Bounds on ground-state correlations in the Hubbard model on the orthogonal-dimer chain at n = 1

Spin-½ electrons move on an infinite one-dimensional lattice with sites A, B, C and D in each cell. Each cell's bonds, with the far end's cell offset in brackets, are of three types:
  α (sides): A–B, A–C, B–D, C–D, with t = 1
  β (dimers): B–C, with t = 1.5
  γ (dimers): D–A(1), with t = 1.5
Each site has three bonds.

  H = −Σ_bonds t T_ij + Σ_sites U d_i,

with T_ij = Σ_σ (c†_iσ c_jσ + h.c.), n_i = n_i↑ + n_i↓ and d_i = n_i↑ n_i↓. Here U = 3. There is n = 1 electron per site, and e is the ground-state energy per site. What can be proved about ⟨d(A0)⟩ and ⟨n(A0)⟩ and about other local means, in any ground state averaged over the translations and point symmetries of H? Sites are named by position, so B1 is site B of cell 1.

Bounds and proved ranges are rounded outwards (lower ends down, upper ends up). Percentages and ratios come from the printed numbers.

Averaging also over spin rotations changes none of the means bounded here. The state's expectation values (moments) have the given density, and obey four more kinds of constraint. Minimizing and maximizing a mean over all symmetric moments that do so is a semidefinite program, whose dual certifies the range.

Positivity: ⟨O†O⟩ ≥ 0 for every O on one bond, and for all linear combinations of the following. Operators are taken from windows: those of radius 0 to 2, counted in bonds, around the sites A0 B0 hold 2, 5 and 8 sites. The largest supplies c_i; b_i. That of radius 1 supplies S_i; {n_i, n_i²}; c_i c_i; c†_i c_j; c_i c_j; ñ_i c_j; S_i c_j; c†_i c_j c_j; S_i S_j; S_i c_l. Here a pair i, j is a bond; l is two bonds from i; ñ_i = n_i − 1; b_iσ = (2n_i,−σ − 1)c_iσ; S is the spin. Adjoints and all spin components are included. Positivity is also imposed for all O on the sites B0 C0 D0 A1. These involve 810 moments and give e ≥ −1.1783.

Energy: a ground state lies below every trial state. Uncorrelated sites, filled at random so as to minimize just the on-site terms, have energy 0. A Hartree–Fock state (local spins up to 0.08, hardly any net spin) gives e ≤ −1.0272. Matrix-product states of bond dimension 16 and 40 give e ≤ −1.1541 and −1.1582. So the moments' energy is held below −1.1582.

Stationarity: ⟨[H, O]⟩ = 0 for every number-conserving O. A search among O of low degree gave 30 independent equations with no new moments, raising the bound to −1.1779. Of five simple examples, the three most violated without stationarity follow. We write P_ij = c†_i↑ c†_i↓ c_j↓ c_j↑ + h.c., X_ij = Σ_σ (c†_iσ c_jσ + h.c.) n_i,−σ, Y_ij = Σ_σ (c†_iσ c_jσ + h.c.)(n_i,−σ − n_j,−σ)², S_ij = ½ c†_i σ c_j + h.c. (σ being the Pauli matrices) and R_kij = c†_k↑ c†_k↓ (c_i↓ c_j↑ + c_j↓ c_i↑) + h.c.
O = Σ_σ n_i,−σ c†_iσ c_jσ − h.c., with i = A1, j = D0, gives after merging equivalent terms
  6⟨d(D0)⟩ + 2⟨X(A1,B0)⟩ − 1.5⟨n(D0) n(A1)⟩ + 6⟨S(D0)·S(A1)⟩ + 3⟨P(D0,A1)⟩ + 1.5⟨Y(D0,A1)⟩ − ⟨n(A1) T(D0,B1)⟩ + 4⟨S(A1)·S(D0,B1)⟩ + 2⟨R(A1,D0,B1)⟩ = 0.
From the best trial state's unrounded means these terms are about 1.27, −0.39, −1.44, −2.54, 0.69, 2.16, 0.52, −0.60 and 0.33, which cancel to two decimals. Without stationarity, the moments found at the lowest and highest ⟨d(A0)⟩ make it −0.97 and 0.75.
O = Σ_σ c†_iσ c_jσ − h.c., with i = B1, j = A1, gives after merging equivalent terms
  −2⟨n(A1)⟩ + 2⟨n(B1)⟩ − 1.5⟨T(A1,B1)⟩ − 3⟨X(A1,B1)⟩ + 3⟨X(B1,A1)⟩ − ⟨T(A1,D1)⟩ + ⟨T(B1,C1)⟩ + 1.5⟨T(D0,B1)⟩ = 0.
From the best trial state's unrounded means these terms are about −2.18048, 1.81952, −0.64176, −0.85245, 0.54651, 0.15350, 1.64527 and −0.49011, which cancel to five decimals. Without stationarity, the moments found at the lowest and highest ⟨d(A0)⟩ make it 0.39 and −0.45.
O = Σ_σ n_i,−σ c†_iσ c_jσ − h.c., with i = A1, j = B1, gives after merging equivalent terms
  4⟨d(A1)⟩ − ⟨n(A1) n(B1)⟩ + 4⟨S(A1)·S(B1)⟩ + 2⟨P(A1,B1)⟩ + 3⟨X(A1,B1)⟩ − 1.5⟨X(B1,A1)⟩ + 1.5⟨Y(A1,B1)⟩ + ⟨X(A1,D1)⟩ − 0.5⟨n(A1) T(B1,C1)⟩ + 2⟨S(A1)·S(B1,C1)⟩ + ⟨R(A1,B1,C1)⟩ − 0.75⟨n(A1) T(D0,B1)⟩ + 3⟨S(A1)·S(D0,B1)⟩ + 1.5⟨R(A1,D0,B1)⟩ = 0.
From the best trial state's unrounded means these terms are about 0.8490, −0.9652, −0.0628, 0.0344, 0.8525, −0.2733, 0.3700, −0.0738, −0.8735, −0.0628, 0.0246, 0.3877, −0.4520 and 0.2452, which cancel to four decimals. Without stationarity, the moments found at the lowest and highest ⟨d(A0)⟩ make it −0.40 and 0.44.

Stability: the state is a ground state of H − μN for some chemical potential μ, so ⟨O†[H − μN, O]⟩ ≥ 0. This is imposed for linear combinations of one-site operators from the window of radius 1. Since μ is unknown, they have to conserve N. For Hermitian O it is the sum rule ⟨[O, [H, O]]⟩ ≥ 0:
  O = d(A1) gives 2⟨X(A1,B1)⟩ + 1.5⟨X(D0,A1)⟩ ≥ 0;
  O = n(A1) gives 2⟨T(A1,B1)⟩ + 1.5⟨T(D0,A1)⟩ ≥ 0.

The table has the proved ranges as constraints are added, and then as some are weakened again.
constraints | ⟨d(A0)⟩ | ⟨n(A0)⟩ | seconds
single bonds and energy | 0.0000 to 0.6489 | 0.3858 to 1.6142 | <0.1
positivity and energy | 0.1632 to 0.2888 | 1.0480 to 1.1711 | 6
+ stationarity | 0.1991 to 0.2434 | 1.0744 to 1.1237 | 6
+ stability | 0.1991 to 0.2434 | 1.0744 to 1.1237 | 6
all four, with the mean-field ceiling −1.0272 | 0.1351 to 0.3172 | 0.9536 to 1.1886 | 7
no energy ceiling | 0.0000 to 0.7104 | 0.4155 to 1.5979 | 6
no energy ceiling and no stability | 0.0000 to 0.8355 | 0.3248 to 1.8162 | 6
For ⟨d(A0)⟩, stationarity narrows the range by 65%. With no ceiling it is 16 times as wide, and there stability cuts 15% of the range. For ⟨n(A0)⟩, stationarity narrows the range by 60%. With no ceiling it is 24 times as wide, and there stability cuts 21% of the range.

With all constraints, the proved ranges are these, beside uncertified values.
mean | bonds apart | proved range | best trial state | mean field
⟨n(A0)⟩ | 0 | 1.0744 to 1.1237 | 1.0902 | 1.1168
⟨n(B0)⟩ | 0 | 0.876 to 0.926 | 0.910 | 0.883
⟨d(A0)⟩ | 0 | 0.1991 to 0.2434 | 0.2122 | 0.3118
⟨d(B0)⟩ | 0 | 0.111 to 0.134 | 0.119 | 0.188
⟨T(B0,C0)⟩ | 1 | 1.428 to 1.665 | 1.645 | 1.717
⟨T(D0,A1)⟩ | 1 | 1.442 to 1.659 | 1.629 | 1.699
⟨T(A0,B0)⟩ | 1 | 0.410 to 0.562 | 0.428 | 0.496
⟨T(A0,D0)⟩ | 2 | −0.580 to −0.061 | −0.153 | −0.235
⟨S(A0)·S(B0)⟩ | 1 | −0.054 to −0.007 | −0.016 | −0.023
⟨S(D0)·S(A1)⟩ | 1 | −0.442 to −0.329 | −0.423 | −0.271
⟨S(B0)·S(C0)⟩ | 1 | −0.448 to −0.328 | −0.438 | −0.283
⟨n(D0) n(A1)⟩ | 1 | 0.923 to 1.066 | 0.958 | 0.886
⟨n(A0) n(B0)⟩ | 1 | 0.937 to 0.980 | 0.965 | 0.955
⟨n(B0) n(C0)⟩ | 1 | 0.535 to 0.654 | 0.592 | 0.412
⟨n(A0) n(D0)⟩ | 2 | 1.076 to 1.337 | 1.185 | 1.240
⟨n(D0) n(B1)⟩ | 2 | 0.944 to 1.006 | 0.979 | 0.966

The sign of the spin correlation is antiferromagnetic for ⟨S(A0)·S(B0)⟩, ⟨S(D0)·S(A1)⟩ and ⟨S(B0)·S(C0)⟩. The ranges prove, for instance, ⟨n(A0)⟩ > ⟨n(B0)⟩, ⟨d(A0)⟩ > ⟨d(B0)⟩, ⟨T(B0,C0)⟩ > ⟨T(A0,B0)⟩ and ⟨T(D0,A1)⟩ > ⟨T(A0,B0)⟩. They exclude the mean-field value of 8 of these means. The energy itself is known to 1.7% of the 1.1582 gained over the uncorrelated sites: −1.1779 ≤ e ≤ −1.1582.